17 + 1 unequal charges on the sphere S² with the inverse-cube repulsion 1/r³

18 classical particles lie on the unit sphere in ℝ³: 17 of kind A with charge q = 1 and 1 of kind B with charge q = 3. A pair at chord distance r has the energy qq′ times 1/r³. Enclose the lowest total energy E₀.

Bounds are rounded outwards (lower ones down, upper ones up). Unless stated otherwise, gaps come from the printed bounds.

With t = x·y = 1 − r²/2, two unit charges have f(t) = 1/(2 − 2t)^(3/2). The zonal polynomials of S² are P₁ = t, P₂ = (3t² − 1)/2, P₃ = (5t³ − 3t)/2, P₄ = (35t⁴ − 30t² + 3)/8, … By the addition theorem, Σ_ij z_i z_j P_k(t_ij) ≥ 0 for any weights z.

First take z = q. Then any h = Σ c_k P_k ≤ f with c₁, c₂, … ≥ 0 gives E₀ ≥ [400c₀ − 26h(1)]/2, as Σq = 20 and Σq² = 26. That is the Delsarte–Yudin problem for M = 200/13 ≈ 15.385 equal particles. If their low multipoles vanished, a particle's partners would have Σ t^j = M⟨t^j⟩ − 1, with the uniform average ⟨t^j⟩, that is −1, 4.1282, −1, 2.0769, −1, 1.1978, … The best h of degree m touches f at the nodes t of their Gauss or Radau rule, with weights w, and proves 13 Σ w f. The table uses the unrounded t and w.
m | t (w) | f(t) | lower bound
1 | −0.070 (14.38) | 0.3196 | 59.7
2 | −1 (3.54), 0.234 (10.85) | 0.1250, 0.5271 | 80.0
3 | −0.619 (6.94), 0.444 (7.44) | 0.1716, 0.8520 | 97.8
4 | −1 (1.48), −0.381 (6.95), 0.525 (5.95) | 0.1250, 0.2179, 1.080 | 105.7
5 | −0.830 (3.27), −0.202 (5.93), 0.562 (5.18) | 0.1428, 0.2684, 1.218 | 108.83

A single h touches f at the same t for all pairs, whatever their charges. Instead give pairs of the kinds a and b their own h_ab = c_ab + Σ G_k[a, b] P_k ≤ f. If the matrices G_k are positive semidefinite, each multipole term T_k = ½ Σ_ij q_i q_j G_k[a_i, a_j] P_k(t_ij) is nonnegative, and E is a constant plus Σ_pairs qq′(f − h_ab) + Σ T_k. A certificate of degree 4, checked in interval arithmetic, is
h_AA = 0.8549 + 1.59 P₁ + 1.408 P₂ + 0.904 P₃ + 0.356 P₄
h_AB = 0.7289 + 1.169 P₁ + 0.883 P₂ + 0.44 P₃ + 0.122 P₄
The lone B has no pair of its own, and G_k[B, B] = 0.86, 0.554, 0.215, 0.042. The G_k pass an exact positivity test, with determinants 0.00084, 0.00034, 0.00076, 6.8×10⁻⁵. The constant is qq′c_ab for each pair, less ½q² Σ_k G_k[a, a] for each particle:
E₀ ≥ 136 × 0.8549 + 51 × 0.7289 − 8.5 × 4.258 − 4.5 × 1.671 = 109.7278.

Semidefinite programs give the best certificates. The middle columns are the dual optimum's nearest shell with at least 0.05 partners, as t (partners), and are uncertified.
degree | A around A | A around B | lower bound | seconds
1 | −0.041 (16) | −0.141 (17) | 60.0 | 0.04
2 | 0.271 (12.06) | 0.135 (12.89) | 80.9 | 0.06
4 | 0.579 (6.43) | 0.385 (7.74) | 109.87 | 0.1
5 | 0.631 (5.23) | 0.416 (7.29) | 115.28 | 0.1
7 | 0.64 (4.94) | 0.472 (6.23) | 116.57 | 0.2
12 | 0.644 (4.83) | 0.469 (6.22) | 116.79 | 0.3
20 | 0.644 (4.83) | 0.469 (6.22) | 116.79 | 0.6

The best of 800 numerical descents (point group Cs) has its nearest pairs in these ranges (up to four in a row).
pairs | t (partners) | energy of all such pairs
A around A | 0.71 to 0.58 (4.59), 0.44 (0.24), 0.23 (0.24), 0.09 to −0.14 (5.18) | 94.62
A around B | 0.45 to 0.41 (7), −0.26 to −0.31 (4), −0.39 to −0.41 (3), −0.88 to −0.89 (3) | 23.25
So 116.79 ≤ E₀ ≤ 117.87. Relative to the upper bound, the gap is 7.7% with a single h of degree 5, and with matrices 49% at degree 1, 31% at 2, 6.8% at 4, 2.2% at 5, 1.1% at 7, 0.92% at 12 and 0.92% at 20.

From unrounded values, the last gap comes from f − h on AA pairs (44%), T₆ (18%), T₉ (7%), T₃ (7%) and other terms, each no larger (24% in all). In the degree-20 certificate, the top eigenvectors of G₁, G₂, …, times the charges, weight a B 2.05, 1.69, 1.31, 0.78, 0.26, −1.06 times as much as an A, against the charge ratio 3.